Free energy of the three-state Potts antiferromagnet in a field on the dual bow-tie lattice

The infinite dual bow-tie lattice has sites A, B and C in each cell (x,y). The bonds are A–B, A–B(1,0), A–C(0,−1), B–C, B–C(−1,0) and their translates, where a bare letter means cell 0. Each site has a colour a, b or c. δᵢⱼ is 1 for equal colours, uᵢ is 1 for colour a, and both are otherwise 0. The Boltzmann weight has a factor (1/6)^δᵢⱼ for each bond and (2/3)^uᵢ for each site. Z sums these weights on a box of N sites with free boundaries. Bound p = lim (ln Z)/N, which is −βf per site.

Bounds are rounded outwards (lower ones down, upper ones up). Gaps and percentages come from the printed numbers.

Label sublattices by y mod 2, and give the states a, b, c independent probabilities (23/101, 1/101, 77/101) on A₀ and C₀; (23/101, 77/101, 1/101) on A₁ and C₁; (25/206, 90/103, 1/206) on B₀; (25/206, 1/206, 90/103) on B₁. By Gibbs–Bogoliubov, p is at least any state's entropy plus its mean log weight, here 0.5262 + 0.0756 ln(1/6) + 0.1923 ln(2/3), so p ≥ 0.3127.

Order the sites by y, then x, then letter, and write the weight as a product of one factor W per site, which depends on that site and on a few earlier ones, its shield. Summing over the last site turns its W into a number R(shield), and so on backwards, so each site multiplies Z by between min R and max R. Moving a positive factor from some sites in one W to their translates in another leaves p unchanged, and can make R more even. Each site is numbered 0, and its shield 1, 2, … is the first k of its list, but always includes those before the semicolon, with which it interacts.
A: C(0,−1); C(−1,0), A(−1,0), C(1,−1), C(2,−1), C(3,−1), C(−2,0)
B: A, C(−1,0), A(−1,0); C(1,−1), C(2,−1), C(−2,0), C(3,−1)
C: B; A, C(1,−1), C(−1,0), C(2,−1), C(−2,0), C(3,−1)
Shield states are listed up to exchanging b and c.

With nothing moved, only the sites that interact with site 0 matter.
A: W = (1/6)^δ₀₁ · (2/3)^u₀, so R(a) = 1/9 + 2 = 19/9, R(b) = 2/3 + 1/6 + 1 = 11/6.
B: W = (1/6)^(δ₀₁ + δ₀₂ + δ₀₃) · (2/3)^u₀, so R(aaa) = 1/324 + 2 = 649/324, R(aab) = R(aba) = R(baa) = 1/54 + 1/6 + 1 = 32/27, R(abb) = R(bab) = R(bba) = 1/9 + 1/36 + 1 = 41/36, R(abc) = R(bac) = R(bca) = 1/9 + 2×1/6 = 4/9, R(bbb) = 2/3 + 1/216 + 1 = 361/216, R(bbc) = R(bcb) = R(bcc) = 2/3 + 1/36 + 1/6 = 31/36.
C: W = (1/6)^δ₀₁ · (2/3)^u₀, so R(a) = 1/9 + 2 = 19/9, R(b) = 2/3 + 1/6 + 1 = 11/6.
Hence 11/6 × 4/9 × 11/6 ≤ e^(3p) ≤ 19/9 × 649/324 × 19/9, and 0.133 ≤ p ≤ 0.730.

At k = 1, move factors from 1 of A to 0 of C and 1 of C to 0 of B.
A: W = (1/6)^δ₀₁ · (2/3)^u₀ · (5/6)^u₁, so R(a) = 5/54 + 2×5/6 = 95/54, R(b) = 2/3 + 1/6 + 1 = 11/6.
B: W = (1/6)^(δ₀₁ + δ₀₂ + δ₀₃) · (2/3)^u₀ · (8/7)^u₀, so R(aaa) = 0.004 + 2 = 2.004, R(aab) = R(aba) = R(baa) = 0.021 + 0.167 + 1 = 1.188, R(abb) = R(bab) = R(bba) = 0.127 + 0.028 + 1 = 1.155, R(abc) = R(bac) = R(bca) = 0.12698 + 2×0.16667 ≈ 0.4603, R(bbb) = 0.762 + 0.005 + 1 = 1.767, R(bbc) = R(bcb) = R(bcc) = 0.7619048 + 0.0277778 + 0.1666667 ≈ 0.9563.
C: W = (1/6)^δ₀₁ · (2/3)^u₀ · (6/5)^u₀ · (7/8)^u₁, so R(a) = 7/60 + 2×7/8 = 28/15, R(b) = 4/5 + 1/6 + 1 = 59/30.
Hence, rounding outwards, 95/54 × 0.4603 × 28/15 ≤ e^(3p) ≤ 11/6 × 2.004 × 59/30, and 0.137 ≤ p ≤ 0.660.

At k = 2, move factors from 2,3 of B to 0,2 of C; 1,2 of C to 0,1 of B; 1 of A to 0 of C and 1 of C to 0 of B.
A: W = (1/6)^δ₀₁ · (2/3)^u₀ · (5/6)^u₁, so R(aa) = R(ab) = 5/54 + 2×5/6 = 95/54, R(ba) = R(bb) = R(bc) = 2/3 + 1/6 + 1 = 11/6.
B: W = (1/6)^(δ₀₁ + δ₀₂ + δ₀₃) · (2/3)^u₀ · (3/5)^δ₂₃ · (4/5)^δ₀₁ · (10/9)^u₀, so R(aaa) = 0.002 + 2×0.600 = 1.202, R(aab) = R(aba) = 1.183, R(abb) = 0.6759, R(abc) = 0.4321, R(baa) = 0.6923, R(bab) = R(bba) = 1.146, R(bac) = R(bca) = 0.1235 + 0.1333 + 0.1667 = 0.4235, R(bbb) = 1.047, R(bbc) = R(bcb) = 0.9296, R(bcc) = 0.5411.
C: W = (1/6)^δ₀₁ · (2/3)^u₀ · (5/3)^δ₀₂ · (5/4)^δ₁₂ · (6/5)^u₀ · (9/10)^u₁, so R(aa) = R(ba) = 1/4 + 2×9/8 = 5/2, R(ab) = 3/25 + 3/2 + 9/10 = 63/25, R(bb) = 1 + 25/72 + 5/4 = 187/72, R(bc) = 4/5 + 1/6 + 5/3 = 79/30.
Hence, rounding outwards, 95/54 × 0.4234 × 5/2 ≤ e^(3p) ≤ 11/6 × 1.202 × 79/30, and 0.207 ≤ p ≤ 0.587.

Next, arbitrary moved factors are optimized for each side separately, the lower one by a local search. The upper bound is then the Markov entropy decomposition, which replaces the entropy per site by that of a site given its shield. Gaps are relative to Δ = p + 0.0320, the gain over uniformly random states, which is 0.478 at the midpoint of the best bounds.
k | shield states | p ≥ | p ≤ | gap/Δ | time
1 | 18 | 0.266 | 0.620 | 74% | 0.07 s
2 | 24 | 0.314 | 0.533 | 46% | 0.07 s
3 | 42 | 0.397 | 0.478 | 17% | 0.08 s
4 | 123 | 0.430 | 0.459 | 6.1% | 0.1 s
5 | 366 | 0.439 | 0.453 | 2.9% | 0.2 s
6 | 1,095 | 0.4408 | 0.4507 | 2.1% | 1 s
7 | 3,282 | 0.4435 | 0.4483 | 1.0% | 27 s

Adding C(1,−1) for A, C(1,−1) for B and C(−1,0) for C at k = 4 divides the gap by 2.8, while adding C(3,−1) for A, C(−2,0) for B and C(−2,0) for C at k = 6 removes 29% of it. The table's lower bounds first beat the product state's at k = 2. The Bethe approximation, 0.4274, lies 3.4% of Δ below the best lower bound. At k = 5, the upper bound is 0.730 with nothing moved, 0.620 with one-site factors, 0.477 with pairs, 0.454 with triples and 0.453 with four-site factors, as with all factors.

The local distribution that attains the k = 7 upper bound has, uncertified, ⟨δᵢⱼ⟩ = 0.061 and ⟨uᵢ⟩ = 0.291, against 0.045 and 0.192 in the product state. With the weight (2/3)^(uᵢ) changed to w^(uᵢ), the bounds on p are these.
w | product state ≥ | k = 5 ≥ | k = 5 ≤
1/3 | 0.200 | 0.239 | 0.280
1/2 | 0.261 | 0.355 | 0.374
3/5 | 0.292 | 0.407 | 0.423
2/3 | 0.312 | 0.439 | 0.453
3/4 | 0.335 | 0.475 | 0.487
4/5 | 0.349 | 0.495 | 0.507
7/8 | 0.368 | 0.524 | 0.535